Young-diagram inequalities for an SU(3) strip with four sites, one triangle, one square and one pendant site per cell

For each n ∈ ℤ, the sites aₙ, bₙ, cₙ and dₙ have three states (colours), P swaps two sites, and

H = Σₙ [P(aₙ, bₙ) + P(aₙ, cₙ) + P(cₙ, aₙ₊₁) + P(aₙ, aₙ₊₁) + P(cₙ, dₙ) + P(dₙ, cₙ₊₁)].

Bound the ground-state energy per cell, e, in exact rationals.

Bounds and percentage ranges are rounded outwards (lower ends down, upper ends up), but values after ≈ are rounded to the nearest. The gap and percentages come from the printed bounds.

Averaged over n, let x = ⟨P(aₙ, bₙ)⟩, y = ⟨P(aₙ, cₙ) + P(cₙ, aₙ₊₁)⟩/2, z = ⟨P(aₙ, aₙ₊₁)⟩ and u = ⟨P(cₙ, dₙ) + P(dₙ, cₙ₊₁)⟩/2, so that e = x + 2y + z + 2u. A block here is two groups of sites, with one coupling inside each and one between them. The sum P(A) of all swaps in a group equals Σ(column − row) over the boxes of its Young diagram, which has at most three rows and is written by row lengths. The swaps across are P(A; B) = P(A ∪ B) − P(A) − P(B), and α⊗β → γ gives the diagrams of A, B and A ∪ B. A block's lowest level, averaged over its images under the lattice's symmetries, is a linear inequality on the means, and a linear program combines these.

Single bonds give x ≥ −1, y ≥ −1, z ≥ −1 and u ≥ −1, so e ≥ −1 − 2 − 1 − 2 = −6. Such blocks of three gain nothing in x, y, z and u alone.

Blocks of four sites:
- P(a₁, b₂, a₃; a₂) is least for [21]⊗[1] → [211], at −2 − 0 = −2, so x + 2z ≥ −2 (the last optimum had −3).
- P(c₁, c₂; d₁, a₂) is least for [11]⊗[2] → [211], at −2 + 1 − 1 = −2, tied with [2]⊗[11] → [211] and [2]⊗[2] → [22], so y + u ≥ −1 (was −2).
Then e = (1/2)x + (1/2)(x + 2z) + 2(y + u) ≥ −1/2 − 1 − 2 = −7/2 = −3.5. An optimal point is x = −1, y = −1/2, z = −1/2, u = −1/2. Such blocks of five or six gain nothing in x, y, z and u alone.

Bring in the uncoupled p = ⟨P(cₙ, cₙ₊₁)⟩, which must cancel in the end:
- P(a₁, c₁, b₂, c₂, a₃; a₂) is least for [32]⊗[1] → [321], at 0 − 2 = −2, tied with [41]⊗[1] → [411], so x + 2y + 2z ≥ −2 (was −3).
- P(c₁, d₁, a₂, d₂, a₃; c₂) is least for [32]⊗[1] → [321], at 0 − 2 = −2, tied with [41]⊗[1] → [411], so 2y + 2u + p ≥ −2.
- 2P(c₁, c₂; d₁) − P(c₁, c₂) is least for [11]⊗[1] → [111], at 2(−3 + 1) − (−1) = −3, tied with [2]⊗[1] → [21], so 4u − p ≥ −3.
Then e = (1/2)x + (1/2)(x + 2y + 2z) + (1/2)(y + u) + (1/4)(2y + 2u + p) + (1/4)(4u − p) ≥ −1/2 − 1 − 1/2 − 1/2 − 3/4 = −13/4 = −3.25. An optimal point is x = −1, y = −1/4, z = −1/4, u = −3/4, p = 0.

All two-group blocks of up to six among nine consecutive sites (ordered a₁, b₁, c₁, d₁, a₂, …), with 23 unknowns, stay at −13/4. The uncoupled p was picked with hindsight, by trying subsets of the means in this program's certificate.

From above, take products of antisymmetrized blocks. A swap is −1 inside one, and between blocks its mean is the chance of equal colours. Periods of 1, 2 and 3 cells were searched.
- Single sites, repeated every two cells: give colour 1 to a₁, d₁, b₂, d₂, colour 2 to b₁, c₁, c₂ and colour 3 to a₂. Then x = 0, y = 0, z = 0 and u = 0, so e ≤ 0.
- Pairs, repeated every three cells: antisymmetrize a₁b₁ in colours {1, 2}, c₁d₁ in colours {1, 3}, a₂b₂ in colours {2, 3}, c₂d₂ in colours {1, 2}, a₃b₃ in colours {1, 3} and c₃d₃ in colours {2, 3}. Then x = −1, y = 1/4, z = 1/4 and u = (−3×1 + 3×1/4)/6 = −3/8, so e ≤ −1.
- Up to three sites, repeated every two cells: antisymmetrize a₁c₁a₂ in a singlet and d₁c₂d₂ in a singlet; give colour 1 to b₁, b₂. Then x = 1/3, y = (−2×1 + 2×1/3)/4 = −1/3, z = (−1 + 1/3)/2 = −1/3 and u = (2×1/3 − 2×1)/4 = −1/3, so e ≤ −4/3 ≈ −1.3333.

Numerically, weighted clusters of 9 sites certify e ≥ −2.789 (0.6 s for the best cluster tried), and a matrix-product state of bond dimension 32 certifies e ≤ −2.426 (3 s). The gap between the rational bounds −13/4 and −4/3 is 1.92, about 43% of the best upper bound's depth below the infinite-temperature energy of 2. By the numerical bounds, the rational lower bound's own error is 24 to 43% of that gap.

The matrix-product state has x = −0.520, y = −0.338, z = −0.164, u = −0.533 and p = 0.489 (uncertified). Its excess over −13/4, which includes its own error, is the sum of each inequality's slack times its multiplier:

inequality | slack | multiplier | product
x ≥ −1 | 0.480 | 1/2 | 0.240
x + 2y + 2z ≥ −2 | 0.476 | 1/2 | 0.238
y + u ≥ −1 | 0.129 | 1/2 | 0.065
2y + 2u + p ≥ −2 | 0.747 | 1/4 | 0.187
4u − p ≥ −3 | 0.379 | 1/4 | 0.095

These products, from the rounded means, add up to 0.825.

With coupling J on the u bonds, e = x + 2y + z + 2Ju. Keep to coupled pairs. Other blocks then matter too:
- P(c₁, b₂, c₂; a₂) is least for [21]⊗[1] → [211], at −2 − 0 = −2, so x + 2y ≥ −2.

J | optimal x, y, z, u | e ≥
0 to 1/2 | −1, −1/2, 0, −1/2 | −2 − J
1/2 to 4 | −1, 0, −1/2, −1 | −3/2 − 2J